Bounds on the spin states of a linear bridge between two e_g¹ ions

The cluster has five orbitals and four electrons, with model parameters in eV:
- ions A and B: orbitals z² and x²−y² at ε = 1.4, with z² raised by 1; U = 5, J = 0.8
- ligand L: orbital z at ε = 0; no interaction
Each atom has Σ εᵢnᵢ + U Σ nᵢ↑nᵢ↓, plus Kanamori's (U − 5J/2)nᵢnⱼ − 2J Sᵢ·Sⱼ + J(c†ᵢ↑c†ᵢ↓cⱼ↓cⱼ↑ + h.c.) for each pair of its orbitals. The hopping −t Σσ (c†ᵢσ cⱼσ + h.c.) has t = 1.2 for A(z²)–L(z) and B(z²)–L(z).

E(S) is this finite model's lowest energy with total spin S, measured from 2.8 eV, the rounded minimum without hopping. Which spin is lowest, and how much of the Hilbert space does a proof need?

Bounds are rounded outwards (lower ones down, upper ones up, after a tiny safety margin that can shift even round values). Unless stated otherwise, differences and percentages come from the printed numbers, and those marked ≤ are rounded up.

Write n(s) for an atom with n electrons and spin s. The atomic multiplets used below are
- A and B: 1(1/2) at 1.4; 2(1) at 6.4; 2(0) at 8; 3(1/2) at 17.2
- L: 0 for any filling

Sort the states of spin S into classes by the multiplet on each atom, merging classes that differ by a symmetry of the bond pattern. If a state's parts have lengths xₖ, then ⟨H⟩ ≥ Σ fₖxₖ² − 2Σ τₖₗxₖxₗ, where fₖ is class k's atomic energy and τₖₗ, for l < k, is the norm of the hopping between two classes. So this comparison matrix's lowest eigenvalue bounds E(S) from below. H also conserves the parity of the electron count in each of {A(z²), L(z), B(z²)}, A(x²−y²) and B(x²−y²), so each parity sector can have its own matrix, and E(S) is at least the least of their bounds. Numerically a lowest state lies in (even, odd, odd) for S = 0 and 1. There the matrix has six classes for S = 0 and six classes for S = 1.

class | A L B | f | τ to earlier rows, S = 0 | τ to earlier rows, S = 1 | x² at the bound, S = 0 | true weight
1 | 1(1/2) 2(0) 1(1/2) | 0 | – | – | 0.852 | 0.852
2 | 2(1) 1(1/2) 1(1/2) | 5 | 2.08 to 1 | 2.08 to 1 | 0.119 | 0.119
3 | 2(0) 1(1/2) 1(1/2) | 6.6 | 1.20 to 1 | 1.20 to 1 | 0.024 | 0.024
4 | 2(1) 0(0) 2(1) | 10 | 1.70 to 2 | 1.70 to 2 | 0.003 | 0.003
5 | 2(1) 0(0) 2(0) | 11.6 | no such state | 1.20 to 2, 1.20 to 3 | – | –
6 | 2(0) 0(0) 2(0) | 13.2 | 1.70 to 3 | no such state | 0.0003 | 0.0003
7 | 3(1/2) 0(0) 1(1/2) | 15.8 | 1.47 to 2, 0.849 to 3 | 1.47 to 2, 0.849 to 3 | 0.002 | 0.002

With their entries unrounded, the matrices' lowest eigenvalues are at least −0.978698 and −1.002921. Next, keep all states below a cut in f. Alone they give an upper bound. Keeping their coupling to the rest, whose own block is replaced by floors from its comparison matrix, gives a lower bound. For S = 0 the cuts keep 1, 4, 10, 26 and 45 of 50 states. The last row is a verified diagonalization, and the others took 0.2 s in all.

method | E(0) | E(1)
classes by charge alone | ≥ −1.16359 | ≥ −1.15998
classes by multiplet | ≥ −0.97870 | ≥ −1.00293
classes by multiplet and parity | ≥ −0.97870 | ≥ −1.00293
cut at 1 eV | [−0.979, 0.001] | [−1.003, 0.001]
cut at 3 eV | [−0.979, 0.001] | [−1.003, 0.001]
cut at 6 eV | [−0.979, −0.751] | [−0.980, −0.751]
cut at 10 eV | [−0.97870, −0.92106] | [−0.97780, −0.92106]
cut at 16 eV | [−0.97870, −0.97869] | [−0.97780, −0.97779]
all states | [−0.978698, −0.978697] | [−0.977792, −0.977791]

For S = 0 the multiplet bound in the sector shown is tight to 10⁻⁶ eV before rounding. The ground state is a singlet, as the same diagonalization puts the spins not shown at or above 4.478 eV, and the triplet is 0.905 to 0.907 meV higher. Given its upper bound, the rows down to the cut at 10 eV already exclude the other spin shown. Comparing the bounds by multiplet and parity with each other would wrongly favour S = 1.

With every hopping scaled, the bound by multiplet and parity and a numerical eigenvector give these brackets.

factor | E(0) | E(1) | width/|E(0)|
0.25 | [−0.06715, −0.06714] | [−0.06729, −0.06713] | ≤0.02%
0.5 | [−0.26299, −0.26298] | [−0.2651, −0.2628] | ≤0.01%
1.5 | [−2.00622, −2.00621] | [−2.090, −2.003] | ≤0.01%
2 | [−3.23134, −3.23133] | [−3.407, −3.226] | ≤0.01%